Bounds on the lowest ²B₂u and ⁴B₁g levels of H₆³⁺ (2 × 3 ladder, R = 3 bohr)

Three electrons move in the continuum around fixed nuclei: H(1), H(2) and H(3) are one row of a square grid of spacing R, and H(4), H(5) and H(6) lie beside them in that order, where R = 3. In atomic units Ĥ = h₁ + h₂ + h₃ + 1/r₁₂ + 1/r₁₃ + 1/r₂₃, with h = −∇²/2 − 1/r_H(1) − 1/r_H(2) − 1/r_H(3) − 1/r_H(4) − 1/r_H(5) − 1/r_H(6). Energies omit the nuclear repulsion, 7·1/3 + 4·1/4.243 + 2·1/6 + 2·1/6.708 ≈ 3.908. The point group is D2h, with H(1) at (−1.50, −3.00, 0) and H(2) at (−1.50, 0, 0) and the others placed by symmetry. In each of the sectors ²B₂u (transforming like y) and ⁴B₁g (transforming like xy), the levels are E₀ ≤ E₁ ≤ …, with each multiplet counted once. Enclose E₀.

Bounds are rounded outwards (lower ones and ρ down, upper ones up). Percentage gaps come from the printed numbers.

The simplest bound unites the centres. With the hydrogen-like g_A = −∇²/2 − 6/r_A, h = (1/6)g_H(1) + (1/6)g_H(2) + (1/6)g_H(3) + (1/6)g_H(4) + (1/6)g_H(5) + (1/6)g_H(6), so dropping the repulsion and filling each g's shells gives at least −40.5 for doublets (1s² 2s) and −27 for quartets (1s 2s 2p). The states of h below −0.683 are counted by the eigenvalues above 1 of its Birman–Schwinger kernel. Expanding that in 1710 Sturmians, with a bound on the rest, shows that eigenvalue number 34 is at most 0.992, so there are only 33: 9×ag + 5×b₃u + 5×b₂u + 3×b₁g + 4×b₁u + 3×b₃g + 3×b₂g + au. Gaussian orbitals |i⟩ approximate those. Bounds on their residuals prove h ≥ Σ eᵢ|i⟩⟨i| − 0.683(1 − P), where P projects on all 33. These are the main ones used below, with their radius about the centre of charge, their mean inverse distance from each kind of centre (which shows where they sit) and their e:

orbital | √⟨r²⟩ | ⟨1/r_H(1)⟩ | ⟨1/r_H(2)⟩ | e
1ag | 2.05 | 0.31 | 0.64 | −2.1035
1b₃u | 2.36 | 0.31 | 0.68 | −1.8527
1b₂u | 3.15 | 0.42 | 0.33 | −1.8457
2ag | 3.27 | 0.42 | 0.39 | −1.7011
1b₁g | 3.4 | 0.44 | 0.31 | −1.6014
2b₃u | 3.5 | 0.44 | 0.40 | −1.4823
1b₁u | 2.8 | 0.27 | 0.39 | −1.4100

Without repulsion a configuration has its bare energy, the sum of its e. Bazley's projection restores part of the repulsion: by Cauchy–Schwarz, 1/r₁₂ is at least the operator that is (Q r₁₂ Q)⁻¹ on a set Q of orbital pairs and 0 elsewhere. One use of it is to split Ĥ into pairs, as half the sum of hᵢ + hⱼ + 2/rᵢⱼ. Each term is then above −3.451 (³B₂u) as a triplet and −3.507 (¹Ag) as a singlet. That gives (3/4)(−3.451 − 3.507) ≥ −5.219 for doublets, which have on average 3/2 pairs of each kind, and (3/2)(−3.451) ≥ −5.177 for quartets, whose three pairs are all triplets. With the three projected repulsions kept together, a state with an electron outside P is only known to lie above the other two electrons' bound plus that electron's −0.683. That is a ceiling on the bounds, at −3.810 − 0.683 = −4.493 for doublets and −3.685 − 0.683 = −4.368 for quartets. With all pairs in Q, the sectors with the lowest bounds are:

sector | lowest configuration | bare | configurations | E₀ ≥
²B₂u | (1ag)² 1b₂u | −2.1035 − 2.1035 − 1.8457 = −6.0527 | 1550 | −5.104
²B₃u | (1ag)² 1b₃u | −2.1035 − 2.1035 − 1.8527 = −6.0597 | 1550 | −5.022
²Ag | (1ag)² 2ag | −2.1035 − 2.1035 − 1.7011 = −5.9081 | 1614 | −4.989
²B₁g | (1ag)² 1b₁g | −2.1035 − 2.1035 − 1.6014 = −5.8084 | 1490 | −4.935
²B₁u | (1ag)² 1b₁u | −2.1035 − 2.1035 − 1.4100 = −5.6170 | 1498 | −4.626
⁴B₁g | 1ag 1b₃u 1b₂u | −2.1035 − 1.8527 − 1.8457 = −5.8019 | 697 | −4.973
⁴B₂u | 1ag 1b₂u 2ag | −2.1035 − 1.8457 − 1.7011 = −5.6503 | 695 | −4.892
⁴B₃u | 1ag 1b₃u 2ag | −2.1035 − 1.8527 − 1.7011 = −5.6573 | 695 | −4.818
⁴Ag | 1ag 1b₃u 2b₃u | −2.1035 − 1.8527 − 1.4823 = −5.4385 | 663 | −4.610
⁴B₃g | 1ag 1b₂u 1b₁u | −2.1035 − 1.8457 − 1.4100 = −5.3592 | 673 | −4.542

The next bare energies in ²B₂u are 1ag 1b₂u 2ag at −5.6503, 1ag 1b₃u 1b₁g at −5.5576 and (1b₃u)² 1b₂u at −5.5511. The next bare energies in ⁴B₁g are 1ag 1b₂u 2b₃u at −5.4315, 1ag 2ag 1b₁g at −5.4060 and 1b₃u 1b₂u 2ag at −5.3995. With Q limited to pairs of the lowest orbitals (52 s in all), the ceiling and the first two levels' bounds are:

orbitals | ²B₂u ceiling | E₀ ≥ | E₁ ≥ | ⁴B₁g ceiling | E₀ ≥ | E₁ ≥
2 | −4.633 | −5.671 | −5.651 | −4.633 | −5.514 | −5.432
3 | −4.506 | −5.400 | −5.323 | −4.488 | −5.407 | −5.181
4 | −4.504 | −5.269 | −5.188 | −4.388 | −5.176 | −5.137
6 | −4.504 | −5.123 | −5.040 | −4.375 | −4.992 | −4.885
9 | −4.497 | −5.112 | −4.853 | −4.370 | −4.981 | −4.718
13 | −4.496 | −5.109 | −4.773 | −4.370 | −4.979 | −4.717
33 | −4.493 | −5.104 | −4.761 | −4.368 | −4.973 | −4.645

For a normalized ψ of K symmetrized correlated Gaussians, λ = ⟨Ĥ⟩ is an upper bound and r = (Ĥ − λ)ψ is the residual. If λ < ρ ≤ E₁, then (Ĥ − E₀)(Ĥ − ρ) ≥ 0, which gives Temple's E₀ ≥ λ − ‖r‖²/(ρ − λ). Even with half its kinetic energy, h is certified to stay above −3.1. So with T the electrons' kinetic energy and any s > 0, Ĥ + c ≥ (T + s)/2 for c = 9.3 + s/2. Dividing the product by Ĥ + c discounts the residual's short wavelengths, and gives the weighted bound E₀ ≥ λ − μ(ρ + c)/(ρ − λ) for a certified μ ≥ 2⟨r|(T + s)⁻¹|r⟩. Both norms are rounded up far enough to cover the rounding of λ.

²B₂u has ρ = −4.761, s = 2 and c = 10.3:

K | λ | ‖r‖² | μ | Temple's bound | weighted bound | seconds
1 | −4.837 | 0.803 | 0.224 | −15.5 | −21.163 | 0.2
2 | −4.948 | 0.849 | 0.162 | −9.49 | −9.747 | 0.4
4 | −4.992 | 0.651 | 0.0902 | −7.82 | −7.155 | 0.9
8 | −5.032 | 0.663 | 0.0654 | −7.48 | −6.369 | 2.3
16 | −5.061 | 0.548 | 0.0347 | −6.89 | −5.702 | 6.5
32 | −5.075 | 0.387 | 0.0160 | −6.31 | −5.358 | 20
64 | −5.081 | 0.244 | 0.00632 | −5.844 | −5.191 | 74

In the last row ρ − λ = 0.320, so the weighted bound subtracts 0.00632·5.539/0.320 ≤ 0.110.

⁴B₁g has ρ = −4.645, s = 2 and c = 10.3:

K | λ | ‖r‖² | μ | Temple's bound | weighted bound | seconds
2 | −4.820 | 0.918 | 0.158 | −10.07 | −9.926 | 0.4
4 | −4.883 | 0.833 | 0.0918 | −8.39 | −7.065 | 1
8 | −4.923 | 0.652 | 0.0486 | −7.27 | −5.912 | 2.3
16 | −4.943 | 0.471 | 0.0234 | −6.53 | −5.388 | 5.8
32 | −4.953 | 0.358 | 0.00989 | −6.12 | −5.135 | 21
64 | −4.9573 | 0.213 | 0.00341 | −5.640 | −5.0191 | 66
128 | −4.9585 | 0.120 | 0.000969 | −5.342 | −4.9760 | 280

In the last row ρ − λ = 0.3135, so the weighted bound subtracts 0.000969·5.655/0.3135 ≤ 0.0175.

Here are the lower bounds together. In brackets is each one's gap to the best upper bound, relative to the ionization energy (the ion's ground energy, from a separate trial function, less this level's upper bound: −3.799 + 5.081 = 1.282 for ²B₂u) and the mean electron repulsion (0.772 for ⁴B₁g).

method | ²B₂u | ⁴B₁g
united centres | −40.5 (2763%) | −27 (2855%)
bare | −6.0527 (76%) | −5.8019 (109%)
pairs | −5.219 (11%) | −5.177 (28%)
Bazley, 33 orbitals | −5.104 (1.8%) | −4.973 (1.9%)
Temple | −5.844 (60%) | −5.342 (50%)
weighted | −5.191 (8.6%) | −4.9760 (2.3%)
E₀ ∈ | [−5.104, −5.081] | [−4.973, −4.9585]

⁴B₁g − ²B₂u is in [0.108, 0.1455], and the first row whose bound on ⁴B₁g proves that order is "Bazley, 33 orbitals". Adding at least 3.907 for the centres puts ²B₂u above −1.197, at least 0.303 above separated ground-state H + H + H + H⁺ + H⁺ + H⁺ (−1/2 − 1/2 − 1/2 = −1.5). Adding at least 3.907 for the centres puts ⁴B₁g above −1.066, at least 0.434 above separated ground-state H + H + H + H⁺ + H⁺ + H⁺. The lowest doublet is ²B₂u, as the same methods give ²B₃u ≥ −5.022, ²Ag ≥ −4.989, ²B₁g ≥ −4.935 and at least −4.626 in every other sector. The lowest quartet is ⁴B₁g, as the same methods give ⁴B₂u ≥ −4.892, ⁴B₃u ≥ −4.818, ⁴Ag ≥ −4.610 and at least −4.542 in every other sector. The last trial functions have these means, which are not bounds (Σ runs over the electrons or their pairs, and equivalent centres are averaged):

state | kinetic energy | r₁₂ | Σ1/rᵢⱼ | Σ1/r_H(1) | Σ1/r_H(2)
²B₂u | 1.297 | 4.22 | 0.841 | 1.108 | 1.394
⁴B₁g | 1.545 | 4.35 | 0.772 | 1.096 | 1.446